Effective mass along ∇y from the ground state's density, in an orthorhombic lattice with space group Pmm2

In the infinite continuum, H = −∇² + (∇²√ρ)/√ρ has ground state √ρ, where

ρ = 1 + 0.15 C₁ + 0.25 C₂ − 0.2 C₃ + 0.4 C₄
C₁ = cos z
C₂ = sin z
C₃ = cos x cos z
C₄ = cos y cos z

The coordinates are the phases of the reciprocal basis vectors, in which ∇² = ∂x² + 1.5∂y² + 0.5∂z². For small k along ∇y the lowest band is φ|k|². Bound φ = m/m*, which is also a mean-field condensate's superfluid fraction at this density.

Bounds are rounded outwards (lower ones down, upper ones up). Percentages come from the printed numbers.

For periodic u, the state √ρ exp(iκ(y + u)) has energy κ²J, where J = ⟨ρ|∇(y + u)|²⟩ is a mean over the cell. The best u is exact to order κ², so φ = min J/1.5. Subdividing the cell proves 0.2 ≤ ρ ≤ 1.8, so φ ≥ 0.2. By Cauchy–Schwarz, any conserved current also gives a lower bound. A uniform one gives φ ≥ 1/⟨1/ρ⟩ ≥ 0.88, and straight streamlines (Leggett) the mean of each line's harmonic mean, φ ≥ 0.95. At fixed y, ρ averages to 1, so no u(y) improves on φ ≤ 1.

Any u has a residual r = ∇·ρ∇(y + u), and correcting it would lower J by exactly ⟨r (−∇·ρ∇)⁻¹ r⟩. Replacing ρ there by its extremes puts the minimum between J − R/0.2 and J − R/1.8, where R = ⟨r (−∇²)⁻¹ r⟩. These eight waves are needed, with −∇²f = tf:

wave | t | mean square
f₁ = sin y cos z | 2 | 1/4
f₂ = sin y | 1.5 | 1/2
f₃ = cos x sin y | 2.5 | 1/4
f₄ = sin y sin 2z | 3.5 | 1/4
f₅ = sin y cos 2z | 3.5 | 1/4
f₆ = cos x sin y cos 2z | 4.5 | 1/8
f₇ = sin 2y | 6 | 1/2
f₈ = sin 2y cos 2z | 8 | 1/4

∇y·∇C₁ = 0, ∇y·∇C₂ = 0, ∇y·∇C₃ = 0 and ∇y·∇C₄ = −1.5 f₁. So u = 0 has r = −0.6 f₁ and R = 0.6²×(1/4)/2 ≈ 0.04500, giving 0.850 ≤ φ ≤ 0.984, which gains nothing from below. Next vary u in f₁.

−∇·(C₁∇f₁) = (3/4) f₂ + (5/4) f₅
−∇·(C₂∇f₁) = (5/4) f₄
−∇·(C₃∇f₁) = (3/4) f₃ + (5/4) f₆
−∇·(C₄∇f₁) = (3/4) f₇ + f₈

With coefficient c₁, J = 1.5 + 0.3 c₁ + 0.5 c₁². Near its minimum, u = −0.3 f₁ has J ≈ 1.45500 and
r = 0.03375 f₂ − 0.045 f₃ + 0.09375 f₄ + 0.05625 f₅ − 0.075 f₆ + 0.09 f₇ + 0.12 f₈.
Then R ≈ 0.00272 (its largest parts being 25% from f₇, 23% from f₄ and 17% from f₈), so 0.9609 ≤ φ ≤ 0.9690. The best u has the symmetry of ∇y·∇ρ, and all such waves up to a cutoff give:

symmetrized waves in u | J/1.5 ≤ | φ ≥ | φ ≤ | width/(1 − φ) | time
3 with t ≤ 2 | 0.9698 | 0.9617 | 0.9689 | 22% | 1 ms
8 with t ≤ 3.5 | 0.9690 | 0.9642 | 0.9685 | 13% | 1 ms
18 with t ≤ 6.5 | 0.9683 | 0.9663 | 0.9681 | 5.6% | 2 ms
41 with t ≤ 10.5 | 0.96787 | 0.96763 | 0.96785 | 0.68% | 1 ms
94 with t ≤ 18.5 | 0.967807 | 0.967783 | 0.967804 | 0.065% | 2 ms
210 with t ≤ 31.5 | 0.9678000 | 0.9677978 | 0.9677997 | 0.0059% | 5 ms
470 with t ≤ 54.5 | 0.96779926 | 0.96779915 | 0.96779925 | 0.00031% | 14 ms

So 1.03327213 ≤ m*/m ≤ 1.03327225. Second order in ρ − 1 gives 1 − 0.04500/1.5, which is provably too high, by about 6.8% of 1 − φ. Along ∇x, φ lies in [0.9928, 0.9929], so that direction is lighter. Along ∇z, φ lies in [0.9407, 0.9408], so that direction is heavier.

Changing the modulation gives:

ρ | second order | certified φ
1 + 0.075 C₁ + 0.125 C₂ − 0.1 C₃ + 0.2 C₄ | 0.9925 | [0.9923, 0.9924]
1 + 0.25 C₂ − 0.2 C₃ + 0.4 C₄ | 0.9700 | [0.9683, 0.9684]
1 + 0.15 C₁ − 0.2 C₃ + 0.4 C₄ | 0.9700 | [0.9683, 0.9684]
1 + 0.15 C₁ + 0.25 C₂ + 0.4 C₄ | 0.9700 | [0.9681, 0.9682]
1 + 0.15 C₁ + 0.25 C₂ − 0.2 C₃ | 1 | 1